CN¹²⁺ at a bond length of 0.15: bounding the mean distance from the nucleus of charge 7 from both sides by a moment bootstrap

An electron moves around two fixed nuclei on the z axis: A, of charge 7, at z = −0.075, and B, of charge 6, at z = 0.075. Its distances are a from A and b from B. E is the ground-state energy. In atomic units, without the constant Coulomb energy between A and B,
  H = −∇²/2 + V, with V = −7/a − 6/b.
Take it as known from a trial state that E ≤ −61.9901. The trial state's other means are not bounds, however. The task is to bound the mean distance from the nucleus of charge 7 in the exact state, without a basis set.

Use the prolate spheroidal coordinates λ = 20(a + b)/3 and μ = 20(a − b)/3, and let p = λ² − μ², so that λ ≥ 1, −1 ≤ μ ≤ 1 and V = 40μ/(3p) − 520λ/(3p). The lowest state is unique and has no nodes, so it is a function of λ and μ. With Δ = ∇²,
  |∇λ|² = 1600(λ² − 1)/(9p), |∇μ|² = 1600(1 − μ²)/(9p), ∇λ·∇μ = 0, Δλ = 3200λ/(9p), Δμ = −3200μ/(9p).
The quantity to bound is the mean of O = 3λ/40 + 3μ/40. In the trial state, which comes from a large variational calculation, this mean is about 0.169 (computed).

Let ψ be the lowest state, ⟨X⟩ the mean of X with weight |ψ|², and g = ∇ ln ψ. For any function f, ⟨f(H − E)⟩ = 0, which after integrating by parts reads
  ⟨f|g|²/2 + f(V − E) − Δf/4⟩ = 0.
For any vector field Y, integrating by parts gives
  ⟨Y·g + div Y/2⟩ = 0,
where div(h∇v) = ∇h·∇v + hΔv. Here Y and ∇f must stay bounded near the charges, have no jumps, and grow at most like a power, so that no boundary term is left. The bootstrap keeps a few of these identities, forgets that they come from a wave function, and allows any probability distribution of the configuration and of g that satisfies them. The bound is the most extreme mean of any allowed distribution. An identity that this distribution already satisfies can't improve it alone. One that it violates may not either, if other distributions tie with it. To prove a bound, add the identities with multipliers, so that f and Y become sums. Completing the square in g gives
  ⟨f(V − E) − Δf/4 + div Y/2 − |Y|²/(2f)⟩ ≤ 0, provided that f ≥ 0.
As f ≥ 0, this stays true with E raised to −61.9901. Call the function in these brackets U. Then if O + U ≥ C everywhere, ⟨O⟩ ≥ C, and if O − U ≤ C everywhere, ⟨O⟩ ≤ C. “Proved” means that this was verified rigorously for all configurations by Bernstein subdivision. Proved bounds are rounded outwards. Limits are for ε → 0⁺, and a vanishing probability can still add to a mean that is large there. The distributions are rounded, so they meet even the kept identities only to within about 3% of their terms.

Each round scans a list of 26 simple identities for single additions, taking each f with its matching Y. It also looks for groups, by adding all the identities up to some degree and, if they gain, dropping the least useful in turn. It sets aside additions that gain too little, are numerically doubtful, or would bring more than 6 new identities or 14 in all. Of the rest it keeps the one with the largest estimate of ln(old gap/new gap)/(n + 1), even if another has a better bound. Here n is the number of identities added, and the gap is to the trial state's mean of O. Any other additions shown are picked afterwards, and only if their bounds are worse and don't nearly tie. The tests on the distributions also come afterwards, and play no part in the choice.

First the lower bound. Start with (1) and (2):
  (1) f = 1: ⟨|g|²⟩/2 + 40⟨μ/p⟩/3 − 520⟨λ/p⟩/3 − E = 0.
  (2) Y = ∇λ: ⟨∇λ·g⟩ + 1600⟨λ/p⟩/9 = 0.
With f = 0.0002 and Y = 0.0003∇λ, ⟨O⟩ ≥ 0.025 is proved.

Round 1. Some of the candidate identities:
  (3) Y = ∇μ: ⟨∇μ·g⟩ − 1600⟨μ/p⟩/9 = 0.
  (4) f = λ: ⟨λ|g|²⟩/2 − 800⟨λ/p⟩/9 − 520⟨λ²/p⟩/3 + 40⟨λμ/p⟩/3 − E⟨λ⟩ = 0.
  (5) Y = λ∇λ: ⟨λ∇λ·g⟩ + 800⟨λ²/p⟩/3 − 800⟨1/p⟩/9 = 0.
  (6) Y = λ∇μ: ⟨λ∇μ·g⟩ − 1600⟨λμ/p⟩/9 = 0.
  (7) Y = μ∇μ: ⟨μ∇μ·g⟩ + 800⟨1/p⟩/9 − 800⟨μ²/p⟩/3 = 0.
  (8) Y = μ∇λ: ⟨μ∇λ·g⟩ + 1600⟨λμ/p⟩/9 = 0.
Adding identities to those kept so far would give (computed):
  (3): ⟨O⟩ ≥ 0.051
  (4) and (5): ⟨O⟩ ≥ 0.039
  (6): ⟨O⟩ ≥ 0.069
  (7): ⟨O⟩ ≥ 0.070
  (6) and (7): ⟨O⟩ ≥ 0.103
  (8): no gain (meaning under about 1% of what is left to gain)
Keep (6) and (7). With f = 0.004 and Y = 0.0037∇λ + (0.0008λ − 0.001μ)∇μ, ⟨O⟩ ≥ 0.101 is proved.

Round 2. Some of the candidate identities:
  (9) f = μ: ⟨μ|g|²⟩/2 + 800⟨μ/p⟩/9 − 520⟨λμ/p⟩/3 + 40⟨μ²/p⟩/3 − E⟨μ⟩ = 0.
  (10) Y = μ²∇λ: ⟨μ²∇λ·g⟩ + 1600⟨λμ²/p⟩/9 = 0.
Adding identities to those kept so far would give (computed):
  (10): ⟨O⟩ ≥ 0.104
  (3): ⟨O⟩ ≥ 0.105
  (4), (5), (8) and (9): ⟨O⟩ ≥ 0.139
  (4) and (5): ⟨O⟩ ≥ 0.126
Keep (4), (5), (8) and (9). Leaving one of them out would give, for example (computed):
  (4), (8) and (9) alone: ⟨O⟩ ≥ 0.118
  (4), (5) and (9) alone: ⟨O⟩ ≥ 0.130
With f = 0.0068 + 0.000631λ − 0.0016μ and Y = (0.0055 + 0.0009λ − 0.0009μ)∇λ + (0.0006λ − 0.0019μ)∇μ, ⟨O⟩ ≥ 0.137 is proved.
The allowed distribution with the smallest ⟨O⟩ is about this one (computed), which no wave function has:
  probability 0.51 at λ = 1.85, μ = −0.69 (0.087 from A), with g = −0.858∇λ − 0.267∇μ
  probability 0.34 at λ = 1.42, μ = 0.27 (0.086 from B), with g = −0.9∇λ − 0.047∇μ
  probability 0.15 at λ = 2.02, μ = 1 (on the axis, 0.077 from B), with g = −0.991∇λ + 0.11∇μ
  probability 0.23ε at λ = 1/ε + 1, μ = 1 (far away, on the axis, on the side of B), with g = −1.43∇λ − 0.951∇μ

Round 3. Some of the candidate identities, tested on this distribution with E = −61.9901:
  (11) f = λ²: ⟨λ²|g|²⟩/2 + 800⟨1/p⟩/9 − 800⟨λ²/p⟩/3 − 520⟨λ³/p⟩/3 + 40⟨λ²μ/p⟩/3 − E⟨λ²⟩ = 0.
    Here the left side tends to +∞.
  (12) Y = λμ∇μ: ⟨λμ∇μ·g⟩ + 800⟨λ/p⟩/9 − 800⟨λμ²/p⟩/3 = 0.
    Here the left side is 5.0 + 59.3 − 71.7 ≈ −7.4.
  (13) Y = λ²∇λ: ⟨λ²∇λ·g⟩ + 3200⟨λ³/p⟩/9 − 1600⟨λ/p⟩/9 = 0.
    Here the left side tends to −∞.
  (3) as above.
    Here the left side is −5.66 + 4.18 ≈ −1.48.
  (10) as above.
    Here the left side is −59.0 + 47.8 ≈ −11.2.
Adding identities to those kept so far would give (computed):
  (12): ⟨O⟩ ≥ 0.1395
  (11) and (13): ⟨O⟩ ≥ 0.1594
  (3): ⟨O⟩ ≥ 0.1411
  (10): ⟨O⟩ ≥ 0.1396
Keep (11) and (13). Leaving one of them out would give, for example (computed):
  (11) alone: ⟨O⟩ ≥ 0.1590
With f = 0.01464 − 0.0019λ − 0.00204μ + 0.00009λ² and Y = (0.00954 − 0.0003λ − 0.0012μ − 0.00004λ²)∇λ + (0.0007λ − 0.00275μ)∇μ, ⟨O⟩ ≥ 0.1591 is proved.

Round 4. Some of the candidate identities:
  (14) f = λ³: ⟨λ³|g|²⟩/2 + 800⟨λ/p⟩/3 − 1600⟨λ³/p⟩/3 − 520⟨λ⁴/p⟩/3 + 40⟨λ³μ/p⟩/3 − E⟨λ³⟩ = 0.
  (15) Y = λ³∇λ: ⟨λ³∇λ·g⟩ + 4000⟨λ⁴/p⟩/9 − 800⟨λ²/p⟩/3 = 0.
  (16) Y = λ²∇μ: ⟨λ²∇μ·g⟩ − 1600⟨λ²μ/p⟩/9 = 0.
Adding identities to those kept so far would give (computed):
  (14) and (15): ⟨O⟩ ≥ 0.1619
  (16): ⟨O⟩ ≥ 0.1599
  (3): no gain
Keep (14) and (15). Leaving one of them out would give, for example (computed):
  (14) alone: no gain
With f = 0.0138 + 0.00235λ − 0.00205μ − 0.00114λ² + 0.000096λ³ and Y = (0.01074 + 0.002λ − 0.0012μ − 0.0009λ² + 0.00008λ³)∇λ + (0.00087λ − 0.00343μ)∇μ, ⟨O⟩ ≥ 0.1616 is proved.

Now the upper bound. Start with (1) and (2).
No bound is found with these alone, so the search first adds (4), (5), (7) and (9).
With f = 0.0048 + 0.002844λ + 0.0008μ and Y = (0.0051 + 0.0018λ)∇λ − 0.0025μ∇μ, ⟨O⟩ ≤ 0.1857 is proved.
The allowed distribution with the largest ⟨O⟩ is about this one (computed), which no wave function has:
  probability 0.761 at λ = 1.68, μ = 0.48 (0.090 from B), with g = −0.816∇λ + 0.12∇μ
  probability 0.2 at λ = 2.14, μ = −1 (on the axis, 0.086 from A), with g = −0.888∇λ − 0.25∇μ
  probability 0.039 at λ = 1.57, μ = −0.62 (0.071 from A), with g = −0.904∇λ − 0.18∇μ
  probability 0.56ε at λ = 1/ε + 1, μ = 1 (far away, on the axis, on the side of B), with g = −0.633∇λ

Round 1. Some of the candidate identities, tested on this distribution with E = −61.9901:
  (3) as above.
    Here the left side is 4.5 − 13.1 ≈ −8.6.
  (6) as above.
    Here the left side is 7.5 − 17.6 ≈ −10.1.
  (11) as above.
    Here the left side tends to +∞.
  (13) as above.
    Here the left side tends to −∞.
  (8) as above.
    Here the left side is −2.9 + 17.6 ≈ 14.7.
Adding identities to those kept so far would give (computed):
  (3): ⟨O⟩ ≤ 0.1839
  (6): ⟨O⟩ ≤ 0.1844
  (11) and (13): ⟨O⟩ ≤ 0.1792
  (8): ⟨O⟩ ≤ 0.1830
Keep (11) and (13). With f = 0.00634 + 0.00185λ + 0.0009μ + 0.00002λ² and Y = (0.0056 + 0.0012λ − 0.000008λ²)∇λ − 0.0025μ∇μ, ⟨O⟩ ≤ 0.1797 is proved.

Round 2. Some of the candidate identities:
  (17) f = λμ: ⟨λμ|g|²⟩/2 + 40⟨λμ²/p⟩/3 − 520⟨λ²μ/p⟩/3 − E⟨λμ⟩ = 0.
  (18) Y = λμ∇λ: ⟨λμ∇λ·g⟩ + 800⟨λ²μ/p⟩/3 − 800⟨μ/p⟩/9 = 0.
Adding identities to those kept so far would give (computed):
  (6): ⟨O⟩ ≤ 0.1788
  (3): no gain
  (17) and (18): ⟨O⟩ ≤ 0.1738
Keep (17) and (18). Leaving one of them out would give, for example (computed):
  (17) alone: ⟨O⟩ ≤ 0.1778
  (18) alone: ⟨O⟩ ≤ 0.1769
With f = 0.003864 − 0.00005λ + 0.000486μ + 0.00039λ² + 0.0007λμ and Y = (0.0029 − 0.00005λ + 0.0003λ² + 0.0006λμ)∇λ − 0.00131μ∇μ, ⟨O⟩ ≤ 0.174 is proved.

Round 3. Some of the candidate identities:
  (19) Y = λ²μ∇μ: ⟨λ²μ∇μ·g⟩ + 800⟨λ²/p⟩/9 − 800⟨λ²μ²/p⟩/3 = 0.
Adding identities to those kept so far would give (computed):
  (19): ⟨O⟩ ≤ 0.1726
  (6): ⟨O⟩ ≤ 0.1735
  (10): ⟨O⟩ ≤ 0.1727
  (8): no gain
  (3): ⟨O⟩ ≤ 0.1735
Keep (19). With f = 0.003135 + 0.000436λ + 0.00039μ + 0.00038λ² + 0.00071λμ and Y = (0.0026 + 0.0003λ + 0.0003λ² + 0.0006λμ)∇λ + (−0.00118μ − 0.00005λ²μ)∇μ, ⟨O⟩ ≤ 0.1728 is proved.

Round 4. Some of the candidate identities:
  (20) f = μ³: ⟨μ³|g|²⟩/2 − 800⟨μ/p⟩/3 + 1600⟨μ³/p⟩/3 − 520⟨λμ³/p⟩/3 + 40⟨μ⁴/p⟩/3 − E⟨μ³⟩ = 0.
  (21) Y = μ³∇λ: ⟨μ³∇λ·g⟩ + 1600⟨λμ³/p⟩/9 = 0.
Adding identities to those kept so far would give (computed):
  (20) and (21): ⟨O⟩ ≤ 0.1715
  (8): no gain
  (3): ⟨O⟩ ≤ 0.1725
Keep (20) and (21). Leaving one of them out would give, for example (computed):
  (20) alone: ⟨O⟩ ≤ 0.1720
  (21) alone: ⟨O⟩ ≤ 0.1720
With f = 0.002577 + 0.00034λ + 0.0001016μ + 0.000377λ² + 0.00096λμ + 0.00005μ³ and Y = (0.00216 + 0.0002λ + 0.0003λ² + 0.0008λμ − 0.00007μ³)∇λ + (−0.001018μ − 0.00004λ²μ)∇μ, ⟨O⟩ ≤ 0.1716 is proved.

Together, 0.1616 ≤ ⟨O⟩ ≤ 0.1716.